Stark shift of 3,4-dimethylpyridine at 1 kV/cm

Treat 3,4-dimethylpyridine (SMILES Cc1ccncc1C) as a rigid rotor with principal axes a, b and c, ignoring nuclear spin. Its calculated dipole (B3LYP/def2-SVPD) is 2.78 D along the a axis and 1.08 D along the b axis. With no angular momentum about the field, a state is a function of the field's direction n = (x, y, z) in the frame (a, b, c). In GHz, with its rounded rotational constants, a coupling of 0.5034 per D·kV/cm and L = −i n×∇ on the unit sphere,

H = 3.21 L_x² + 2.17 L_y² + 1.32 L_z² − 1.4x − 0.54y.

Bound its lowest eigenvalue E, and how well 1 kV/cm orients the dipole. All claims are about this model, not about experiment.

Bounds, including derived ones and any figure marked "at least", are rounded outwards (lower ones down, upper ones up), and the field term's minimum is rounded down. Gaps and percentages come from the printed bounds.

The field term alone gives E ≥ −1.50054. To use the kinetic energy, take Barta's bound E ≥ min Hψ/ψ with ψ = exp(k·n). The linear part of this local energy is (3.49k_x − 1.4)x + (4.53k_y − 0.54)y, when k_z = 0, and the rest is −3.21(n×k)_x² − 2.17(n×k)_y² − 1.32(n×k)_z². Cancelling the linear part, with k ≈ (0.401, 0.119, 0), proves E ≥ −0.395. The better choice k = (0.34, 0.1, 0) has

Hψ/ψ ≈ −0.2134x − 0.087y − 0.0132x² + 0.0898xy − 0.1526y² − 0.283z².

Add 0.283(x² + y² + z² − 1), which is zero, and complete the squares:

0.2698(x + 0.1663y − 0.3955)² + 0.1229(y − 0.2095)² + 4.8×10⁻⁵ z² − 0.3306.

Done in exact fractions, this gives E ≥ −0.331.

From above, k = (0.384, 0.115, 0) has |⟨n⟩| = coth 2|k| − 1/(2|k|) = 0.2564417, with |k| = 0.4008503, and energy (0.2564417/0.4008503)(1.745·0.384² + 2.265·0.115² − 1.4·0.384 − 0.54·0.115). Hence E ≤ −0.19987.

For a convergent ladder, keep the spherical harmonics up to J, and within the rest replace the field term by its minimum, about −1.50054. That lowers H and leaves only shell J + 1 coupled; higher shells lie above 1.32(J + 2)(J + 3) − 1.50054. At J = 0 the coupled levels solve E = −1.4²/[3(1.989 − E)] − 0.54²/[3(3.029 − E)], the rest of shell 1 lies at 3.879, and the bound is the least of all these.

J | lower | Ritz (upper) | gap/|E| | time
0 | −0.32 | 0 | 160% | 4 ms
1 | −0.2010 | −0.1977 | 1.6% | 6 ms
2 | −0.2005314 | −0.2005234 | 0.0040% | 5 ms
3 | −0.20053081 | −0.20053079 | 1.0×10⁻⁵% | 7 ms

So the exponentials miss E by 65% from below and 0.33% from above, and the ladder passes them at J = 0 and J = 2. Second-order perturbation theory, −(1.4²/3.49 + 0.54²/4.53)/3 = −0.20866, is too low by at least 0.0081. Harmonic libration about the field, with quanta 1.990 and 2.630, gives half their sum less 1.50054, or 0.8095, too high by at least 1.0. Taken alone, the dipole along a gives [−0.18045, −0.18044] and the dipole along b gives [−0.021385, −0.021384]; their sum is too low by at least 0.0012.

E is concave in the field, and its slope against the relative field is −√(1.4² + 0.54²)⟨cos⟩, for the angle between dipole and field. At 0.99 and 1.01 kV/cm it is at least −0.196686 and −0.204409, against at most −0.20053 midway. So (−0.196686 + 0.20053)/0.01 ≤ √(1.4² + 0.54²)⟨cos⟩ ≤ (−0.20053 + 0.204409)/0.01, and for 3,4-dimethylpyridine ⟨cos⟩ lies in [0.2561, 0.2586]. The last Ritz state has ⟨n⟩ = (0.247, 0.074, 0), uncertified, for a dipole along (0.933, 0.36, 0). The next eigenvalue of this H, 3.49 above E without a field, lies in [3.581045, 3.581046] by the last row's matrices, which is 3.78157 to 3.78158 above it.

Gaps and ratios use the printed bounds unless stated. Intermediate decimals and uncertified values are each rounded from full precision, but the libration estimate uses the printed ones. The comparisons with E use the table's best bounds, which are tighter than the worked exponentials'.